10 repelling beads joined by 14 springs

Classical beads a to j move in three dimensions. Each of the springs ab, aj, bc, bj, cd, cf, cj, de, ef, eg, eh, gh, gi, hi has the energy r²/2, and each of the 45 pairs of beads adds 1/r³, r being their distance. Springs can cross. Enclose the lowest energy E₀.

Bounds are rounded outwards (lower ones down, upper ones up), the best c down, and energies in other dimensions up. Unless stated otherwise, gaps come from the printed bounds.

For any w > 0, 1/r³ ≥ m(w) − wr²/2 with m = (5/2)(w/3)^(3/5), and equality at w = 3/r⁵. Giving each pair a weight w leaves Σ m(w) plus a quadratic form in the positions, with the matrix Ω = L − L(w), where L is the springs' graph Laplacian and L(w) that of the weights. So Ω ⪰ 0 proves E₀ ≥ Σ m(w).

Equal weights. The degrees are 2, 3, 4, 2, 4, 2, 3, 3, 2, 3, and det(λ − L) = λ(λ − 2)(λ − 4)²(λ³ − 8λ² + 16λ − 4)(λ³ − 10λ² + 28λ − 20). Its lowest nonzero root, 0.2907, must cover the eigenvalue 10w of L(w), so w = 0.02907 and E₀ ≥ 6.96.

Paths. There are 14, 12, 8, 6, 4, 1 pairs at graph distances D = 1, 2, 3, 4, 5, 6. Try w = c/D⁵. By Cauchy–Schwarz a pair's r² is at most D times the sum of r² along a shortest path, so it loads each spring there by c/D⁴, shared equally among such paths. The loads, divided by c, are
cd cf de ef: 1 + 3/16 + 3/81 + 3/256 + 2/625 + (1/2)/1296 = 1.2398
bc cj eg eh: 1 + (5/2)/16 + 2/81 + (5/2)/256 + 2/625 + (1/2)/1296 = 1.1943
ab aj gi hi: 1 + (1/2)/16 + 1/81 + (1/2)/256 + 1/625 + (1/2)/1296 = 1.0475
bj gh: 1
Loads up to 1 keep Ω ⪰ 0, so c ≈ 0.8066. The unrounded c gives m ≈ 1.1367, 0.1421, 0.0421, 0.0178, 0.0091, 0.0053 and E₀ ≥ 18.10. Testing Ω directly allows c = 0.8394, for 18.54.

Free weights. E is convex in the Gram matrix of the beads, so its minimum in 9 dimensions is easy to find, and its unrounded distances give the best w, here rounded down.
pairs | D | r | w | m | r in 3D
ab aj gi hi | 1 | 1.266 | 0.923 | 1.2325 | 1.27
bc cj eg eh | 1 | 1.315 | 0.761 | 1.0977 | 1.32
bj gh | 1 | 1.218 | 1.11 | 1.3768 | 1.22
cd cf de ef | 1 | 1.342 | 0.689 | 1.0342 | 1.34
ac ei | 2 | 2.275 | 0.0491 | 0.2120 | 2.28
bd bf dg dh dj fg fh fj | 2 | 2.447 | 0.0342 | 0.1706 | 2.45
ce | 2 | 2.106 | 0.0724 | 0.2676 | 2.11
df | 2 | 1.664 | 0.235 | 0.5424 | 1.66
ad af di fi | 3 | 3.431 | 0.00631 | 0.0619 | 3.43
be cg ch ej | 3 | 3.328 | 0.00735 | 0.0678 | 3.33
ae ci | 4 | 4.381 | 0.00185 | 0.0296 | 4.38
bg bh gj hj | 4 | 4.520 | 0.00158 | 0.0270 | 4.44–4.60
ag ah bi ij | 5 | 5.580 | 0.000554 | 0.0144 | 5.58
ai | 6 | 6.656 | 0.000229 | 0.0085 | 6.66
Ω has the diagonal 0.089, 0.127, 0.962, 0.238, 0.962, 0.238, 0.127, 0.127, 0.089, 0.127, and exact elimination finds only the positive pivots 0.09, 0.06, 0.291, 0.09, 0.243, 0.005, 0.03, 0.03, 0.0004. So E₀ ≥ 19.562. Weights of 14 digits (<0.01 s) give 19.58311, and with the best of 150 descents in 3D,
19.58311 ≤ E₀ ≤ 19.58323.

Relative to the upper bound, the gap is 64% with equal weights, 7.6% with paths, 5.3% with the best c and 0.00061% with free weights. The relaxed optimum spans 4 dimensions (numerically), with Σx² = 44.1, 1.38, 0.742, 0.742 along its principal axes. The trial has Σx² = 44.1, 1.48, 1.38. Of the gap, from unrounded values, under 0.1% is the quadratic form Ω, and the tangents lose over 99.9%, led by the row of bg (over 99.9%). The best energies found in 1D (28.4802) and in 2D (19.6126) obey the same bound.